Spectral gap of a quantum graph with 14 vertices and 15 wires

The wires are AB, AC, AH, BK, CL, DE, DF, DG, EH, GI, GJ, HN of length 1; AD, BC, EM of length 2. The Hamiltonian is −d²/dx², with ψ continuous and outgoing slopes that add up to zero at each vertex, so λ₁ = 0. Bound the gap λ₂. Which wire's length matters most?

Bounds are rounded outwards (lower ones down, upper ones up). Percentages and ratios come from the printed bounds.

Cutting BK, CL, DF, DG, EM, GI, GJ or HN disconnects the graph, so rearrangement compares it only with an interval of the same length 18 (Nicaise): λ₂ ≥ π²/324 ≥ 0.0304.

From above, take ψ linear on each wire, with A = −5, B = −9, C = −9, D = 6, E = 4, F = 7, G = 11, H = −1, I = 12, J = 12, K = −10, L = −10, M = 6, N = −1.

wire | ℓ | ∫ψ′² | ∫ψ | ∫ψ²
AB | 1 | 16 | −7 | 151/3
AC | 1 | 16 | −7 | 151/3
AD | 2 | 121/2 | 1 | 62/3
AH | 1 | 16 | −3 | 31/3
BC | 2 | 0 | −18 | 162
BK | 1 | 1 | −19/2 | 271/3
CL | 1 | 1 | −19/2 | 271/3
DE | 1 | 4 | 5 | 76/3
DF | 1 | 1 | 13/2 | 127/3
DG | 1 | 25 | 17/2 | 223/3
EH | 1 | 25 | 3/2 | 13/3
EM | 2 | 2 | 10 | 152/3
GI | 1 | 1 | 23/2 | 397/3
GJ | 1 | 1 | 23/2 | 397/3
HN | 1 | 0 | −1 | 1
all | 18 | 339/2 | 1/2 | 937

With its mean removed, λ₂ ≤ (339/2)/(937 − (1/2)²/18) = 12204/67463 ≤ 0.1809.

On all such functions, ∫ψ′² − 0.18∫ψ² has the diagonal (3.2, 2.26, 2.26, 3.2, 2.26, 0.94, 2.82, 2.82, 0.94, 0.94, 0.94, 0.94, 0.38, 0.94) and the off-diagonals −1.03 for ℓ = 1 and −0.56 for ℓ = 2. Of its pivots 3.20, 1.93, 1.52, 3.04, 1.91, 0.527, 2.08, 1.26, 0.373, −0.490, 0.312, 0.110, 0.022, 0.271, one is negative, so these functions' gap exceeds 0.18. The rest of a general ψ vanishes at the vertices, adds its energy without a cross term, and costs at least π²/4. By Cauchy–Schwarz, 1/λ₂ ≤ 1/0.18 + 4/π², so λ₂ ≥ 0.1677. Dividing the wires into equal elements, the same two arguments give:

length | nodes | lower | upper | width/upper | time
1 | 17 | 0.1752 | 0.1785 | 1.8% | 1 ms
1/2 | 35 | 0.17569 | 0.17649 | 0.45% | 2 ms
1/4 | 71 | 0.17580 | 0.17600 | 0.11% | 3 ms
1/8 | 143 | 0.175828 | 0.175878 | 0.028% | 10 ms

On a wire of length ℓ, a solution of energy k² is fixed by its end values, which allows an exact count. The number of levels below k² is Σ⌊kℓ/π⌋ plus the number of negative Gaussian pivots of the vertex matrix with diagonal Σ cot kℓ and off-diagonals −1/sin kℓ.

Here every kℓ is below π, so only the pivots count.

k | pivots, A to N | count
0.41932 | 7.63, 4.59, 3.60, 7.24, 4.55, 1.26, 4.97, 2.99, 0.889, −1.17, 0.750, 0.274, 0.023, 0.035 | 1
0.41933 | 7.63, 4.59, 3.60, 7.24, 4.55, 1.26, 4.97, 2.99, 0.889, −1.17, 0.750, 0.274, 0.022, −0.0018 | 2

The count alone gives 0.1758292 ≤ λ₂ ≤ 0.1758377, and its lower bound is 5.8 times the first one.

Shortening a wire cannot lower λ₂. Here each in turn loses a length of 1/2.

wire | trial ψ at its vertices | new λ₂ ≥ | new λ₂ ≤ | change of midpoint
AD | −5, 6 | 0.19557 | 0.19558 | +11%
DG | 6, 11 | 0.19260 | 0.19261 | +9.5%
EH | 4, −1 | 0.18795 | 0.18796 | +6.9%
AB | −5, −9 | 0.19004 | 0.19005 | +8.1%
AC | −5, −9 | 0.19004 | 0.19005 | +8.1%
AH | −5, −1 | 0.18693 | 0.18694 | +6.3%
DE | 6, 4 | 0.18048 | 0.18049 | +2.6%
EM | 4, 6 | 0.17824 | 0.17825 | +1.4%
BK | −9, −10 | 0.18433 | 0.18434 | +4.8%
CL | −9, −10 | 0.18433 | 0.18434 | +4.8%
DF | 6, 7 | 0.17953 | 0.17954 | +2.1%
GI | 11, 12 | 0.18782 | 0.18783 | +6.8%
GJ | 11, 12 | 0.18782 | 0.18783 | +6.8%
BC | −9, −9 | 0.18495 | 0.18496 | +5.2%
HN | −1, −1 | 0.17587 | 0.17588 | +0.02%

Among these, the largest rise is 11%, for AD.